H₄³⁺ as a square: a two-sided bound from Temple's inequality, with the next level bounded by Sturmians

An electron moves around these fixed nuclei, with positions (x, y, z) in bohr:
  1: charge 1 at (0.5, 0.5, 0)
  2: charge 1 at (−0.5, 0.5, 0)
  3: charge 1 at (−0.5, −0.5, 0)
  4: charge 1 at (0.5, −0.5, 0)
E is the ground-state energy. In atomic units, without the constant repulsion between the nuclei, H = −∇²/2 + V, where V is the sum over the nuclei of −(charge)/(distance from the nucleus). Write Δ for ∇².
A variational calculation with many Gaussians gives E ≈ −3.4035 (computed). It guides the search, but the proof does not rely on it. The task is to bound E from both sides, without a basis set. Proved bounds are rounded outwards at each step, and the window comes from the printed bounds.

Let E₁ be the next level among states that are even in x, y and z, as the lowest one is. On these states (H − E)(H − E₁) ≥ 0, as no level lies between. For a trial state with mean ⟨H⟩ < E₁ and variance σ² = ⟨H²⟩ − ⟨H⟩², that gives
  ⟨H⟩ − σ²/(E₁ − ⟨H⟩) ≤ E ≤ ⟨H⟩ (Temple's inequality).
E₁ may be replaced by a proved lower bound that is still above ⟨H⟩, but not by a variational estimate, which is too high. So first bound E₁ from below.

Let T = (k² − ∇²)/2. By the Birman–Schwinger principle, H has as many levels below −k²/2 as −kT⁻¹V has eigenvalues above k. For one nucleus of charge Z, that operator's eigenvalues are Z/n, and its eigenfunctions are the Sturmians of shell n, which are hydrogen-like orbitals that all have the exponent k. Keep the shells n ≤ N on each nucleus, and raise its other eigenvalues to Z/(N + 1). In the inner product ⟨f|T|g⟩, that gives
  −kT⁻¹V ≤ C + F,
where the number C is the sum of Z/(N + 1) over the nuclei, and F is the sum of Z(1/n − 1/(N + 1)) times the projection on each shell that is kept. F has finite rank, so its eigenvalues are those of a small matrix of the Sturmians' overlaps. These are polynomials times exponentials, such as (1 + kR) exp(−kR) for two 1s Sturmians a distance R apart. If C plus F's second largest eigenvalue on these states is at most k, then E₁ ≥ −k²/2. Here are the smallest such k, rounded up, as shells are added:
  N | size of the matrix | C | k | F's two largest eigenvalues | −k²/2, rounded down
  1 | 1 | 2.000 | 2.01 | 1.015 and no other | −2.1
  2 | 4 | 1.333 | 1.66 | 1.770, 0.320 | −1.4
One more step, not shown, raises the bound by less than 5% of its distance from the computed E, so it is not kept. At k = 1.66, the condition was verified in interval arithmetic, which proves E₁ ≥ −1.4.

Terms that are alike share a coefficient, and are written as sums:
  Σ is over all the nuclei
  Σ_K is over the pairs (1, 2), (1, 4), (2, 3) and (3, 4), 1.0 apart
  Σ_L is over the pairs (1, 3) and (2, 4), 1.4 apart
  Σ_T is over the triples (1, 2, 3), (1, 4, 3), (2, 1, 4) and (2, 3, 4)
Inside a sum, a, b and d are the electron's distances from the first, second and third nucleus. So |∇a| = 1 and Δa = 2/a, and c = ∇a·∇b is the cosine of the angle between the directions to the two nuclei. Also r² = x² + y² + z².

Now take ψ = P, with P a combination of Slater-like functions, so that Hψ = VP − ΔP/2. The variance is the mean square of Hψ/ψ − ⟨H⟩, the deviation of the local energy. The tables of regions show where that is large, but do not steer the search. Each round scans a fixed list of functions, with exponents and constants sized from the variational calculation, skipping any that are nearly combinations of those in use. Of the candidates that do not raise ⟨H⟩ too far, it keeps the one that gives the least σ². The others shown are sampled afterwards, favouring a low σ² or ⟨H⟩ but leaving out near-ties with the one kept. These rounds are only computed, and the last state is then treated rigorously.

Using the computed E, draw an exponent at random near 0.9√(−2E), and round it. Start with equal orbitals on all the nuclei, P = Σ(exp(−2.3a)).
Then ⟨H⟩ ≈ −3.29 and σ² ≈ 2.5. Temple's correction is about 2.5/1.9 ≈ 1.3.

Round 1. The variance comes from these regions:
  region | probability | share of σ² | mean deviation there
  within 0.3 of a nucleus | 14% | 84% | 2.3
  elsewhere | 86% | 16% | −0.4
Some of the candidates have these Laplacians:
  f = Σ_K((a − b)² exp(−1.15a − 1.15b)), Δf = Σ_K((4(a − b)/a − 2.3(a − b)²/a − 4(a − b)/b − 2.3(a − b)²/b + 4(1 − c) + 2.645(1 + c)(a − b)²) exp(−1.15a − 1.15b)).
  f = z² exp(−2.3√(0.5 + r²))/(0.5 + r²), Δf = (2/(0.5 + r²) − 16.1z²/((0.5 + r²)√(0.5 + r²)) − 14z²/(0.5 + r²)² + 5.29r²z²/(0.5 + r²)² + 11.5r²z²/((0.5 + r²)²√(0.5 + r²)) + 8r²z²/(0.5 + r²)³) exp(−2.3√(0.5 + r²)).
  f = exp(−4√(2 + r²)), Δf = (16r²/(2 + r²) + 4r²/((2 + r²)√(2 + r²)) − 12/√(2 + r²)) exp(−4√(2 + r²)).
  f = Σ_K((a + b)² exp(−1.15a − 1.15b)), Δf = Σ_K((4(a + b)/a − 2.3(a + b)²/a + 4(a + b)/b − 2.3(a + b)²/b + 4(1 + c) − 9.2(1 + c)(a + b) + 2.645(1 + c)(a + b)²) exp(−1.15a − 1.15b)).
With the coefficients that minimize σ² for each of the 62 candidates, the results include:
  function | its coefficient | ⟨H⟩ | σ²
  Σ_K((a − b)² exp(−1.15a − 1.15b)) | −0.75 | −3.4013 | 0.0274
  z² exp(−2.3√(0.5 + r²))/(0.5 + r²) | 3.6 | −3.3185 | 2.17
  exp(−4√(2 + r²)) | 420 | −3.3848 | 0.114
  Σ_K((a + b)² exp(−1.15a − 1.15b)) | 0.26 | −3.1259 | 0.713
  Σ_T(exp(−0.77a − 0.77b − 0.77d)) | 4.5 | −3.4019 | 0.0131
Keep Σ_T(exp(−0.77a − 0.77b − 0.77d)). Rounded, P = Σ(exp(−2.3a)) + 4.5 Σ_T(exp(−0.77a − 0.77b − 0.77d)).
Then ⟨H⟩ ≈ −3.4019 and σ² ≈ 0.013. Temple's correction is about 0.013/2.0 ≈ 0.0065.

Round 2. The variance comes from these regions:
  region | probability | share of σ² | mean deviation there
  within 0.3 of a nucleus | 11% | 22% | 0.02
  in between | 89% | 77% | within ±0.005
  over 2 from every nucleus | under 0.5% | 1% | 0.22
Some of the candidates have these Laplacians:
  f = z² exp(−4√(2 + r²)), Δf = (2 + 16r²z²/(2 + r²) + 4r²z²/((2 + r²)√(2 + r²)) − 28z²/√(2 + r²)) exp(−4√(2 + r²)).
  f = Σ_K(exp(−1.15a − 1.15b)), Δf = Σ_K((−2.3/a − 2.3/b + 2.645(1 + c)) exp(−1.15a − 1.15b)).
  f = Σ_K(ab exp(−2a − 2b)), Δf = Σ_K((2a/b + 2b/a − 8a − 8b + 2c + 8ab − 4ac − 4bc + 8abc) exp(−2a − 2b)).
  f = Σ_L(exp(−2a − 2b)), Δf = Σ_L((−4/a − 4/b + 8 + 8c) exp(−2a − 2b)).
  f = exp(−2.3√(0.5 + r²)), Δf = (5.29r²/(0.5 + r²) + 2.3r²/((0.5 + r²)√(0.5 + r²)) − 6.9/√(0.5 + r²)) exp(−2.3√(0.5 + r²)).
With the coefficients that minimize σ² for each of the 58 candidates, the results include:
  function | its coefficient | ⟨H⟩ | σ²
  z² exp(−4√(2 + r²)) | 21 | −3.40184 | 0.0129
  Σ_K(exp(−1.15a − 1.15b)) | 2.7 | −3.40268 | 0.00774
  Σ_K(ab exp(−2a − 2b)) | 1.8 | −3.40326 | 0.00213
  Σ_L(exp(−2a − 2b)) | −3.1 | −3.40280 | 0.00250
  exp(−2.3√(0.5 + r²)) | −1.7 | −3.40197 | 0.0124
Keep Σ_K(ab exp(−2a − 2b)). Rounded, P = Σ(exp(−2.3a)) + 2.6 Σ_T(exp(−0.77a − 0.77b − 0.77d)) + 1.8 Σ_K(ab exp(−2a − 2b)).
Then ⟨H⟩ ≈ −3.4033 and σ² ≈ 0.0021. Temple's correction is about 0.0021/2.0 ≈ 0.0011.
One more round finds a smaller σ², but it is below the search's preset floor on σ², so that state is not kept, and the search stops.

For the last state kept, integration with interval arithmetic on boxes, with separate bounds at the nuclei and far away, gives −3.40335 ≤ ⟨H⟩ ≤ −3.40316 and σ² ≤ 0.00216. Temple's correction is at most 0.00216/2.00 ≤ 0.00108, which proves −3.40443 ≤ E ≤ −3.40316, a window of 0.0013.